A renormalized lower bound for the cluster chain in a symmetry-breaking field

Each site n ∈ ℤ has a spin ½, with Pauli matrices Xₙ, Yₙ, Zₙ, and

H = Σₙ [−XₙZₙ₊₁Xₙ₊₂ − Xₙ − 1.5 Zₙ].

Bound the ground-state energy per site, e, by consistent marginals that a matrix-product tensor compresses.

Bounds are rounded outwards (lower ones down, upper ones up). Gaps come from the printed numbers.

Take the matrix-product state with A(↑) = [[20, −2], [2, −11]] and A(↓) = [[9, 6], [−6, 5]]. On the entries 11, 12, 22 of a symmetric M, its transfer map M → ΣAMAᵀ is [[481, 28, 40], [−14, −215, 52], [40, −104, 146]], with leading eigenvalue 485.54. Contracting with the left and right fixed points [[0.892, 0.010], [0.010, 0.108]] and [[0.892, −0.010], [−0.010, 0.108]] (shown rounded) gives ⟨XₙZₙ₊₁Xₙ₊₂⟩ = 0.53398, ⟨Xₙ⟩ = 0.70586 and ⟨Zₙ⟩ = 0.64318, so e ≤ −2.2046. Bond dimension χ = 16 gives e ≤ −2.208954. The best product state found has −2.121320, which puts the correlation energy at about 0.087634. Gaps to −2.208954, in brackets below, are fractions of that.

Minimizing the energy over density matrices of a window whose left and right marginals agree gives e ≥ −2.242 on 3 sites (38%), −2.228 on 4 (22%), −2.2111 on 5 (2.4%), −2.2109 on 6 (2.2%) and −2.20923 on 7 (0.31%), the last in 4 s.

Beyond six sites, keep only ω = (1⊗W⊗1)ρ(1⊗W⊗1)ᵀ, of side 4χ², where W sends the inner spins to the product of their matrices: ↑↑ → [[396, −18], [18, 117]], ↑↓ → [[192, 110], [84, −43]], ↓↑ → [[192, −84], [−110, −43]], ↓↓ → [[45, 84], [−84, −11]], and so on. If R and L multiply in one more spin's matrix on the right and on the left, the next length's ω′ ⪰ 0 has tr_right ω′ = (1⊗R)ω(1⊗R)ᵀ and tr_left ω′ = (L⊗1)ω(L⊗1)ᵀ. The true state meets all these conditions whatever the tensor, so each entry below is a lower bound on e. A column ends when it stalls, closes the gap or grows costly.

sites | side of ρ | the tensor above | a χ = 3 tensor with energy −2.20880 | a χ = 4 tensor with energy −2.208953
8 | 256 | −2.20926 (0.35%), 0.4 s | −2.20922 (0.30%), 1 s | −2.20922 (0.30%), 4 s
12 | 4096 | −2.209046 (0.10%), 0.7 s | −2.208977 (0.026%), 2 s | −2.208962 (0.0091%), 19 s
16 | 65536 | −2.209041 (0.099%), 0.9 s | −2.208972 (0.021%), 4 s | −2.208955 (0.0011%), 31 s
24 | 2²⁴ | −2.209041 (0.099%), 2 s | −2.208972 (0.021%), 7 s | not run

Compression leaves a gap of 0.000001 at best in this table, 276 times smaller than the 0.000276 of seven full sites. A random χ = 2 tensor gives −2.20923 (0.31%) on 12 sites. Altogether −2.208955 ≤ e ≤ −2.208954. The lower bound comes from the table's entry for 16 sites and χ = 4, and the upper from the state with χ = 16, by separate certificates that are not printed.

uncertified mean | optimum on 16 sites, χ = 4 | a trial state of large χ
XₙZₙ₊₁Xₙ₊₂ | 0.5222 | 0.5222
Xₙ | 0.6818 | 0.6818
Zₙ | 0.6700 | 0.6700